Extended Bose–Hubbard model on the square tube at fixed chemical potential: moment bootstrap

Each site of the infinite square tube (four legs, joined by a ring of rungs at every step) holds any number of bosons, n = b†b. A site has 2 leg bonds and 2 rung bonds.
H = −Σ_leg (b_i†b_j + h.c.) − Σ_rung (b_i†b_j + h.c.) + 2 Σ_leg n_i n_j + 2 Σ_rung n_i n_j + 10 Σ n_i(n_i − 1) − 33 Σ n_i.
Bound e, the lowest energy per site over all particle numbers.

Bounds and proved ranges are rounded outwards (lower ends down, upper ends up). Gaps come from the rounded bounds.

For a first lower bound, dropping (b_i − b_j)†(b_i − b_j) ≥ 0 and n_i n_j ≥ 0 from every bond leaves 10n(n − 1) − 37n on each site. For n = 0, 1, 2, … this convex function starts 0, −37, −54, −51, −28, so e ≥ −54.

Trial states give the upper bounds −33.47 from a mean-field product with ⟨n⟩ = 1.60 and |⟨b⟩| = 0.99; −33.68 from a product of clusters of 4 sites; −33.71, −33.83, −33.92 and −33.94 from matrix-product states of bond dimension 2, 4, 8 and 12.

The bootstrap works with the moments of a large periodic lattice's ground state, which stays a ground state when averaged over the space group, complex conjugation and the global phase. Let 1 be a neighbour of site 0 across a leg bond and 2 be a neighbour across a rung bond, and average over the choices. Then
e = −33⟨n⟩ + 10⟨b†²b²⟩ − 2⟨b₀†b₁⟩ − 2⟨b₀†b₂⟩ + 2⟨n₀n₁⟩ + 2⟨n₀n₂⟩.
Minimizing this under constraints that the ground state obeys gives a lower bound. For any operators O, the matrix ⟨O†O′⟩ is positive (positivity), and ⟨[H, O]⟩ = 0 (stationarity). As no O can lower the energy, the matrix G(O, O′) = ½⟨O†[H, O′] + O′†[H, O]⟩ is positive too (stability). For example,
G(b, b) = 33⟨n⟩ − 20⟨b†²b²⟩ + 2⟨b₀†b₁⟩ + 2⟨b₀†b₂⟩ − 4⟨n₀n₁⟩ − 4⟨n₀n₂⟩
G(b†, b†) = −33 + 15⟨n⟩ + 20⟨b†²b²⟩ − 2⟨b₀†b₁⟩ − 2⟨b₀†b₂⟩ + 4⟨n₀n₁⟩ + 4⟨n₀n₂⟩
G(n, n) = 2⟨b₀†b₁⟩ + 2⟨b₀†b₂⟩
G(b², b²) = 46⟨b†²b²⟩ − 40⟨b†³b³⟩ + 4⟨b₀†²b₀b₁⟩ + 4⟨b₀†²b₀b₂⟩ − 8⟨b₀†²b₁†b₀²b₁⟩ − 8⟨b₀†²b₂†b₀²b₂⟩
G(b†b², b†b²) = 13⟨b†²b²⟩ − 27⟨b†³b³⟩ − 20⟨b†⁴b⁴⟩ + 4⟨b₀†²b₀b₁⟩ + 4⟨b₀†²b₀b₂⟩ − 4⟨b₀†²b₁†b₀²b₁⟩ − 4⟨b₀†²b₂†b₀²b₂⟩ + 2⟨b₀†³b₀²b₁⟩ + 2⟨b₀†³b₀²b₂⟩ − 4⟨b₀†³b₁†b₀³b₁⟩ − 4⟨b₀†³b₂†b₀³b₂⟩
G(b†², b†²) = −92 + 88⟨n⟩ + 194⟨b†²b²⟩ + 40⟨b†³b³⟩ − 8⟨b₀†b₁⟩ − 8⟨b₀†b₂⟩ + 32⟨n₀n₁⟩ + 32⟨n₀n₂⟩ − 4⟨b₀†²b₀b₁⟩ − 4⟨b₀†²b₀b₂⟩ + 8⟨b₀†²b₁†b₀²b₁⟩ + 8⟨b₀†²b₂†b₀²b₂⟩
G(b, b†b²) = 13⟨b†²b²⟩ − 20⟨b†³b³⟩ + 2⟨b₀†²b₀b₁⟩ + 2⟨b₀†²b₀b₂⟩ − 4⟨b₀†²b₁†b₀²b₁⟩ − 4⟨b₀†²b₂†b₀²b₂⟩

The first rung is positivity for the operators 1, b₀², b₀³, and b, b† and n on site 0 and its 4 neighbours. Later rungs add stationarity and stability, which grow with the moments in use, and these groups of operators with their adjoints (not counting any that the first rung has):
hops (8 operators): b_i†b_j, n_j on bonds at site 0
far (46 operators): b within four steps
two-step (26 operators): b_i†b_k for two-step paths that contain site 0
cubics (42 operators): b_i, n_i b_i, n_i b_j, b_i†b_j² on the hops' bonds
pairs (17 operators): b_i², b_i b_j there
quartics (25 operators): b_i†²b_i², b_i†²b_i b_j, n_i n_j there
integers: ⟨O†(n₀ − m)(n₀ − m − 1)O′⟩ is positive, for m = 0…3 and O of degree 2 or less
Each dual certificate is checked in interval arithmetic. Its residual is controlled by a priori bounds ⟨b†ᵏbᵏ⟩ ≤ 2.9, 5.3, 7.4, 7.1, … for k = 1, 2, …, which follow from G(bᵏ, bᵏ) ≥ 0.

Each row keeps the earlier constraints. Where there was a choice, the first column shows the gap that each candidate would leave, and the best was taken. Gaps to −33.94 are relative to the size of the best trial state's hopping energy, which is 4.16.
gap if added | added | moments | largest matrix | e ≥ | gap | seconds (other candidates excluded)
– | first rung | 13 | 6 | −39.45 | 132% | 0.03
– | stationarity and stability | 33 | 6 | −39.45 | 132% | 0.03
hops 33%, far 132%, two-step 78%, cubics 60%, pairs 132%, quartics 107%, integers 105% | hops | 128 | 14 | −35.32 | 33% | 0.08
far 33%, two-step 27%, cubics 30%, pairs 31%, quartics 20%, integers 33% | quartics | 287 | 39 | −34.78 | 20% | 0.3
far 20%, two-step 16%, cubics 20%, pairs 20%, integers 18% | two-step | 360 | 65 | −34.60 | 16% | 0.4
far 16%, cubics 16%, pairs 16%, integers 13% | integers | 390 | 65 | −34.49 | 13% | 0.7
far 13%, cubics 13%, pairs 13% | cubics | 824 | 65 | −34.46 | 13% | 2
far 10%, pairs 13% | far | 1645 | 65 | −34.36 | 10% | 11
– | pairs | 1645 | 65 | −34.36 | 10% | 12
The last rung has 121 stationarity equations. Its gap is 28% without stability, 16% without hops, 16% without quartics, 13% without cubics, 13% without integers, 13% without far, 12% without two-step, 11% without stationarity and still 10% without pairs.

Some optimal moments of the first and last rungs follow. They are uncertified, and quantities at an optimum use their unrounded values. Extremizing a moment on the last rung, with the energy held below the best trial state's, proves a range for it. A dash marks a first-rung moment that isn't in e, or a range that wasn't calculated.
moment | first rung | last rung | proved range
⟨n⟩ | 1.68 | 1.62 | 1.47 to 1.75
⟨b†²b²⟩ | 1.14 | 1.31 | 1.00 to 1.60
⟨b₀†b₁⟩ | 1.68 | 1.05 | 0.66 to 1.23
⟨b₀†b₂⟩ | 1.679 | 1.053 | –
⟨n₀n₁⟩ | 2.818 | 2.513 | –
⟨b†³b³⟩ | – | 0.219 | –
At the last optimum, G(b, b†b²)² ≤ G(b, b) G(b†b², b†b²) reads 2.44² ≤ 11.2 × 3.89. The density is strictly between 1 and 2, which excludes a Mott insulator of integer filling. In all, −34.36 ≤ e ≤ −33.94.

With stationarity, stability, hops, quartics and two-step added, at other chemical potentials:
coefficient of Σ n | e ≥ | trial state's e | ⟨n⟩
−23 | −20.33 | −19.91 | 1.03 to 1.38
−28 | −26.91 | −26.39 | 1.21 to 1.60
−38 | −43.23 | −42.49 | 1.59 to 1.96
−43 | −52.65 | −51.96 | 1.77 to 2.13